From D towards DQG, one inequality at a time: gallane (GaH₃), (6e, 7o)

The model geometry is planar D3h, with these bond lengths in Å: each Ga–H 1.57. H is the Coulomb Hamiltonian of 6 electrons in the 7 natural orbitals of a ¹A₁ CASSCF/def2-SVP solution, with 14 inner orbitals (7 a₁, 1 a₂, 3 b₁, 3 b₂) kept full. This finite model is defined by its integrals in double precision, and its lower bounds say nothing about the continuum.

Orbitals (C2v labels; main atomic weights; outer means beyond the valence shells):
1 (a₁): σ(Ga–H); Ga 4s 50%, H2/H3 1s 40%
2 (b₂): σ(Ga–H2, Ga–H3); H2/H3 1s 60%, Ga 4p 39%
3 (a₁): σ(Ga–H1); H1 1s 48%, Ga 4p 38%
4 (a₁): σ*(Ga–H); Ga 4s 47%, H2/H3 1s 35%
5 (b₂): σ*(Ga–H2, Ga–H3); Ga 4p 55%, H2/H3 1s 39%
6 (a₁): σ*(Ga–H1); Ga 4p 55%, H1 1s 27%
7 (b₁): outer

The determinant Φ with occupations |2220000⟩ lies at −1924.7133 hartree. E is H's lowest singlet eigenvalue, in millihartree (mEh) from there, and −E will be called the correlation energy. Starting from the D lower bound, how much does each short violated inequality of type Q or G buy?

Energy bounds are rounded outwards (lower ones down, upper ones up). The gaps and percentages that follow come from the printed numbers.

⟨H⟩ is linear in the one- and two-electron density matrices (the moments), so its minimum under conditions that every state obeys is a lower bound, here certified in interval arithmetic. The minimizing moments are called the optimum. With annihilators a, occupations n = a†a and their total N, ⟨B†B⟩ ≥ 0 for any linear combination B of monomials aa (D), a†a† (Q) or a†a (G). The moments are spin-invariant, and obey the sum rules ⟨X(N − 6)⟩ = ⟨XS_z⟩ = 0 for X = 1 or a†a.

Full CI (152 ¹A₁ functions) gives a state Ψ with the leading weights |2220000⟩ 0.964, |1121100⟩ 0.0059, |2022000⟩ 0.0041, |2202000⟩ 0.0033, |2201010⟩ 0.0031, |2200020⟩ 0.0028 and occupations 1.984, 1.973, 1.970, 0.034, 0.017, 0.016, 0.006. Ψ proves E ≤ −47.71 and is numerically exact, so a lower bound's gap to that is its own slack. D gives E ≥ −1274.8, a gap of 2572% of the correlation energy, and DQG gives E ≥ −51.19 (7.3%, in 0.06 s). Each step below finds a few monomials that expose a violation in the last optimum, imposes the condition on all their combinations (a small block of its matrix), and minimizes again. Progress is given as a share of the way from D to DQG. Moments are uncertified, and those of the D optimum include the occupations 2.855, 0.187, 2.772, 0.113, 0.019, 0.055, 0.000.

Step 1. The optimum violates Q on orbitals 1 [σ(Ga–H)] and 3 [σ(Ga–H1)]. Take B₁ = a†₃↑a†₃↓ and B₂ = a†₁↑a†₁↓.
rounded mean of | Ψ | D
B₁†B₁ = (1−n₃↑)(1−n₃↓) = 1 − n₃↑ − n₃↓ + n₃↑n₃↓ | 0.012 | −0.082
B₂†B₂ = (1−n₁↑)(1−n₁↓) = 1 − n₁↑ − n₁↓ + n₁↑n₁↓ | 0.003 | −0.153
B₁†B₂ = a₃↓a₃↑a†₁↑a†₁↓ = a†₁↑a†₁↓a₃↓a₃↑ | 0.003 | −1.650
The last column's −0.153 for B₂ is already impossible, and the cross term makes it worse. For B = B₁ + B₂, ⟨B†B⟩ = −0.082 − 0.153 − 2×1.650 = −3.535, against 0.021 in Ψ. Then E ≥ −1270.4, up by 4.4, and 0.4% of the way.

Step 2. The optimum violates G on orbitals 1 [σ(Ga–H)] and 2 [σ(Ga–H2, Ga–H3)]. Take B₁ = a†₂↑a₁↓ and B₂ = a†₁↑a₂↓.
rounded mean of | Ψ | after step 1
B₁†B₁ = n₁↓(1−n₂↑) = n₁↓ − n₁↓n₂↑ | 0.010 | 0.203
B₂†B₂ = (1−n₁↑)n₂↓ = n₂↓ − n₁↑n₂↓ | 0.005 | −0.015
B₁†B₂ = a†₁↓a₂↑a†₁↑a₂↓ = −a†₁↑a†₁↓a₂↓a₂↑ | −0.004 | 2.162
The last column's −0.015 for B₂ is already impossible, and the cross term makes it worse. For B = B₁ − B₂, ⟨B†B⟩ = 0.203 − 0.015 − 2×2.162 = −4.136, against 0.023 in Ψ. Then E ≥ −1076.8, up by 193.6, and 16% of the way.

Step 3. The optimum violates G on orbitals 1 [σ(Ga–H)] and 3 [σ(Ga–H1)]. For B = a†₁↑a₃↑, B†B = (1−n₁↑)n₃↑ = n₃↑ − n₁↑n₃↑ has the mean 0.008 in Ψ, but −0.607 in that optimum. Then E ≥ −1046.0, up by 30.8, and 19% of the way.

Step 4. The optimum violates G on orbitals 2 [σ(Ga–H2, Ga–H3)] and 3 [σ(Ga–H1)]. Take B₁ = a†₂↑a₃↑ and B₂ = a†₃↓a₂↓.
rounded mean of | Ψ | after step 3
B₁†B₁ = (1−n₂↑)n₃↑ = n₃↑ − n₂↑n₃↑ | 0.013 | 0.079
B₂†B₂ = n₂↓(1−n₃↓) = n₂↓ − n₂↓n₃↓ | 0.015 | 0.039
B₁†B₂ = a†₃↑a₂↑a†₃↓a₂↓ = a†₃↑a†₃↓a₂↓a₂↑ | 0.003 | −1.171
In the last column the cross term's size exceeds the Cauchy–Schwarz limit √(0.079×0.039) = 0.056. For B = B₁ + B₂, ⟨B†B⟩ = 0.079 + 0.039 − 2×1.171 = −2.224, against 0.034 in Ψ. Then E ≥ −959.9, up by 86.1, and 26% of the way.

Step 5. The optimum violates Q on orbitals 1 [σ(Ga–H)] and 2 [σ(Ga–H2, Ga–H3)]. Take B₁ = a†₁↑a†₂↓ and B₂ = a†₁↓a†₂↑.
rounded mean of | Ψ | after step 4
B₁†B₁ = (1−n₁↑)(1−n₂↓) = 1 − n₁↑ − n₂↓ + n₁↑n₂↓ | 0.003 | −0.339
B₂†B₂ = (1−n₁↓)(1−n₂↑) = 1 − n₁↓ − n₂↑ + n₁↓n₂↑ | 0.003 | −0.339
B₁†B₂ = a₂↓a₁↑a†₁↓a†₂↑ = a†₁↓a†₂↑a₂↓a₁↑ | −0.003 | 0.836
The last column's −0.339 for B₁ is already impossible, and the cross term makes it worse. For B = B₁ − B₂, ⟨B†B⟩ = −0.339 − 0.339 − 2×0.836 = −2.350, against 0.012 in Ψ. Then E ≥ −861.6, up by 98.3, and 34% of the way.

Step 6. The optimum violates G on orbitals 1 [σ(Ga–H)], 2 [σ(Ga–H2, Ga–H3)] and 3 [σ(Ga–H1)]. Take B₁ = a†₁↑a₂↓ and B₂ = a†₃↑a₂↓.
rounded mean of | Ψ | after step 5
B₁†B₁ = (1−n₁↑)n₂↓ = n₂↓ − n₁↑n₂↓ | 0.005 | 0.029
B₂†B₂ = n₂↓(1−n₃↑) = n₂↓ − n₂↓n₃↑ | 0.013 | −0.211
B₁†B₂ = −n₂↓a†₃↑a₁↑ | −0.002 | 0.746
The last column's −0.211 for B₂ is already impossible, and the cross term makes it worse. For B = B₁ − B₂, ⟨B†B⟩ = 0.029 − 0.211 − 2×0.746 = −1.674, against 0.022 in Ψ. Then E ≥ −780.2, up by 81.4, and 40% of the way.

Step 7. The optimum violates G on orbitals 1 [σ(Ga–H)] and 3 [σ(Ga–H1)]. Take B₁ = a†₁↑a₃↓ and B₂ = a†₃↑a₃↓.
rounded mean of | Ψ | after step 6
B₁†B₁ = (1−n₁↑)n₃↓ = n₃↓ − n₁↑n₃↓ | 0.006 | 0.015
B₂†B₂ = (1−n₃↑)n₃↓ = n₃↓ − n₃↑n₃↓ | 0.003 | −0.057
B₁†B₂ = −n₃↓a†₃↑a₁↑ | 0.003 | −0.694
The last column's −0.057 for B₂ is already impossible, and the cross term makes it worse. For B = B₁ + B₂, ⟨B†B⟩ = 0.015 − 0.057 − 2×0.694 = −1.430, against 0.015 in Ψ. Then E ≥ −611.0, up by 169.2, and 54% of the way.

Step 8. The optimum violates Q on orbitals 1 [σ(Ga–H)], 2 [σ(Ga–H2, Ga–H3)] and 3 [σ(Ga–H1)]. Take B₁ = a†₂↑a†₂↓ and B₂ = a†₁↑a†₃↓.
rounded mean of | Ψ | after step 7
B₁†B₁ = (1−n₂↑)(1−n₂↓) = 1 − n₂↑ − n₂↓ + n₂↑n₂↓ | 0.008 | 0.088
B₂†B₂ = (1−n₁↑)(1−n₃↓) = 1 − n₁↑ − n₃↓ + n₁↑n₃↓ | 0.002 | −0.028
B₁†B₂ = a₂↓a₂↑a†₁↑a†₃↓ = a†₁↑a†₃↓a₂↓a₂↑ | 0.002 | −0.504
The last column's −0.028 for B₂ is already impossible, and the cross term makes it worse. For B = B₁ + B₂, ⟨B†B⟩ = 0.088 − 0.028 − 2×0.504 = −0.948, against 0.014 in Ψ. Then E ≥ −538.4, up by 72.6, and 60% of the way.

Step 9. The optimum violates Q on orbitals 1 [σ(Ga–H)], 2 [σ(Ga–H2, Ga–H3)] and 3 [σ(Ga–H1)]. Take B₁ = a†₁↑a†₂↓ and B₂ = a†₂↑a†₃↓.
rounded mean of | Ψ | after step 8
B₁†B₁ = (1−n₁↑)(1−n₂↓) = 1 − n₁↑ − n₂↓ + n₁↑n₂↓ | 0.003 | 0.000
B₂†B₂ = (1−n₂↑)(1−n₃↓) = 1 − n₂↑ − n₃↓ + n₂↑n₃↓ | 0.002 | −0.082
B₁†B₂ = a₂↓a₁↑a†₂↑a†₃↓ = a†₂↑a†₃↓a₂↓a₁↑ | 0.002 | −0.301
The last column's −0.082 for B₂ is already impossible, and the cross term makes it worse. For B = B₁ + B₂, ⟨B†B⟩ = 0.000 − 0.082 − 2×0.301 = −0.684, against 0.009 in Ψ. Then E ≥ −524.3, up by 14.1, and 61% of the way.

Step 10. The optimum violates Q on orbitals 1 [σ(Ga–H)] and 3 [σ(Ga–H1)]. Take B₁ = a†₁↑a†₃↓ and B₂ = a†₃↑a†₃↓.
rounded mean of | Ψ | after step 9
B₁†B₁ = (1−n₁↑)(1−n₃↓) = 1 − n₁↑ − n₃↓ + n₁↑n₃↓ | 0.002 | 0.009
B₂†B₂ = (1−n₃↑)(1−n₃↓) = 1 − n₃↑ − n₃↓ + n₃↑n₃↓ | 0.012 | 0.008
B₁†B₂ = −(1 − n₃↓)a†₃↑a₁↑ | −0.003 | 0.323
In the last column the cross term's size exceeds the Cauchy–Schwarz limit √(0.009×0.008) = 0.008. For B = B₁ − B₂, ⟨B†B⟩ = 0.009 + 0.008 − 2×0.323 = −0.629, against 0.020 in Ψ. Then E ≥ −443.5, up by 80.8, and 68% of the way.

Some later steps, taken in the same way:
step | type | the block's lowest eigenvalue | E ≥ | of the way | gap over −E
15 | G | −0.17 | −398.0 | 72% | 734%
20 | G | −0.15 | −346.8 | 76% | 627%
30 | Q | −0.12 | −300.4 | 80% | 530%
40 | G | −0.060 | −257.7 | 83% | 440%

At step 10, withdrawing the block of step 1, 2, 3, 4, 5, 6, 7, 8, 9 or 10 would cost 105.7, 190.1, 11.1, 25.9, 36.7, 17.0, 3.3, 101.3, 68.3 or 80.8 mEh. After step 40, the whole matrices still have an eigenvalue of −0.46 in Q and −0.64 in G.